Valence bonds for a Heisenberg magnet on a graph of six sites and eight bonds

Site i has spin sᵢ and spin vector Sᵢ (ħ = 1). Enclose the lowest level E₀ of total spin 0, for
  (a) H = 3S₁·S₂ + S₂·S₃ + S₂·S₄ + S₃·S₄ + 3S₃·S₅ + 3S₃·S₆ + 3S₄·S₅ + 3S₄·S₆, with all spins 1/2
  (b) H = 2S₁·S₂ + 2S₂·S₃ + 2S₂·S₄ + S₃·S₄ + S₃·S₅ + S₃·S₆ + S₄·S₅ + S₄·S₆, with all spins 1/2
  (c) H = 3S₁·S₂ + S₂·S₃ + S₂·S₄ + 3S₃·S₄ + 3S₃·S₅ + 3S₃·S₆ + 3S₄·S₅ + 3S₄·S₆, with all spins 1/2
  (d) H = 2S₁·S₂ + 3S₂·S₃ + 3S₂·S₄ + S₃·S₄ + 2S₃·S₅ + 2S₃·S₆ + 2S₄·S₅ + 2S₄·S₆, with all spins 1/2

(a) Let (i j) be the singlet ↑ᵢ↓ⱼ − ↓ᵢ↑ⱼ. A basis is a = (1 2)(3 4)(5 6), b = (1 6)(2 3)(4 5), c = (1 2)(3 6)(4 5), d = (1 4)(2 3)(5 6), e = (1 6)(2 5)(3 4). The operator Tᵢⱼ = ½ − 2Sᵢ·Sⱼ is 1 minus the swap, and crossed bonds reduce by (1 3)(2 4) = (1 2)(3 4) + (1 4)(2 3). It turns a, b, c, d, e into
  T₁₂: 2a, −c, 2c, −a, −a
  T₂₃: −d, 2b, −b, 2d, −b
  T₂₄: a + d, b + e, −a − b − d − e, a + d, b + e
  T₃₄: 2a, −e, −a, −a, 2e
  T₃₅: a + c, b + e, a + c, −a − b − c − e, b + e
  T₃₆: −c, −c, 2c, a + b + c + d + e, a + b + c + d + e
  T₄₅: −c, 2b, 2c, −b, −b
  T₄₆: a + c, b + d, a + c, b + d, −a − b − c − d
Here H = 9/2 + K/2 with K = −3T₁₂ − T₂₃ − T₂₄ − T₃₄ − 3T₃₅ − 3T₃₆ − 3T₄₅ − 3T₄₆, and
  Ka = −15a
  Kb = −15b + 6c − 3d − 3e
  Kc = −4a + 2b − 24c + d + e
  Kd = 3a − 9d
  Ke = 3a − 9e

The characteristic polynomial is x⁵ + 72x⁴ + 1986x³ + 26388x² + 169533x + 422820 = (x + 9)²(x + 15)(x² + 39x + 348). The lowest root is −39/2 − √129/2 ≈ −25.1789. Hence E₀ = −21/4 − √129/4 ≈ −8.0895. The best single pairing, (1 2)(3 6)(4 5), has −27/4, so resonance supplies about 17% of E₀.

(b) Here H = 11/4 + K/2 with K = −2T₁₂ − 2T₂₃ − 2T₂₄ − T₃₄ − T₃₅ − T₃₆ − T₄₅ − T₄₆, and
  Ka = −10a
  Kb = −10b + 3c − d − 2e
  Kc = a + 4b − 10c + 2d + 2e
  Kd = a − 8d
  Ke = 2a − 6e

The characteristic polynomial is x⁵ + 44x⁴ + 756x³ + 6352x² + 26144x + 42240 = (x + 6)(x + 8)(x + 10)(x² + 20x + 88). The lowest root is −10 − 2√3 ≈ −13.4641. Hence E₀ = −9/4 − √3 ≈ −3.9821. The best single pairing, (1 2)(3 5)(4 6), has −3, so resonance supplies about 25% of E₀.

(c) Here H = 5 + K/2 with K = −3T₁₂ − T₂₃ − T₂₄ − 3T₃₄ − 3T₃₅ − 3T₃₆ − 3T₄₅ − 3T₄₆, and
  Ka = −19a
  Kb = −15b + 6c − 3d − e
  Kc = −2a + 2b − 24c + d + e
  Kd = 5a − 9d
  Ke = 3a − 13e

The characteristic polynomial is x⁵ + 80x⁴ + 2482x³ + 37356x² + 272877x + 773604 = (x + 9)(x + 13)(x + 19)(x² + 39x + 348). The lowest root is −39/2 − √129/2 ≈ −25.1789. Hence E₀ = −19/4 − √129/4 ≈ −7.5895. The best single pairing, (1 2)(3 6)(4 5), has −27/4, so resonance supplies about 11% of E₀.

(d) Here H = 17/4 + K/2 with K = −2T₁₂ − 3T₂₃ − 3T₂₄ − T₃₄ − 2T₃₅ − 2T₃₆ − 2T₄₅ − 2T₄₆, and
  Ka = −13a
  Kb = −17b + 4c − 2d − 4e
  Kc = 6b − 16c + 3d + 3e
  Kd = −13d
  Ke = 2a − 9e

The characteristic polynomial is x⁵ + 68x⁴ + 1806x³ + 23500x² + 150137x + 377208 = (x + 9)(x + 13)²(x² + 33x + 248). The lowest root is −33/2 − √97/2 ≈ −21.4244. Hence E₀ = −4 − √97/4 ≈ −6.4622. The best single pairing, (1 2)(3 5)(4 6), has −9/2, so resonance supplies about 30% of E₀.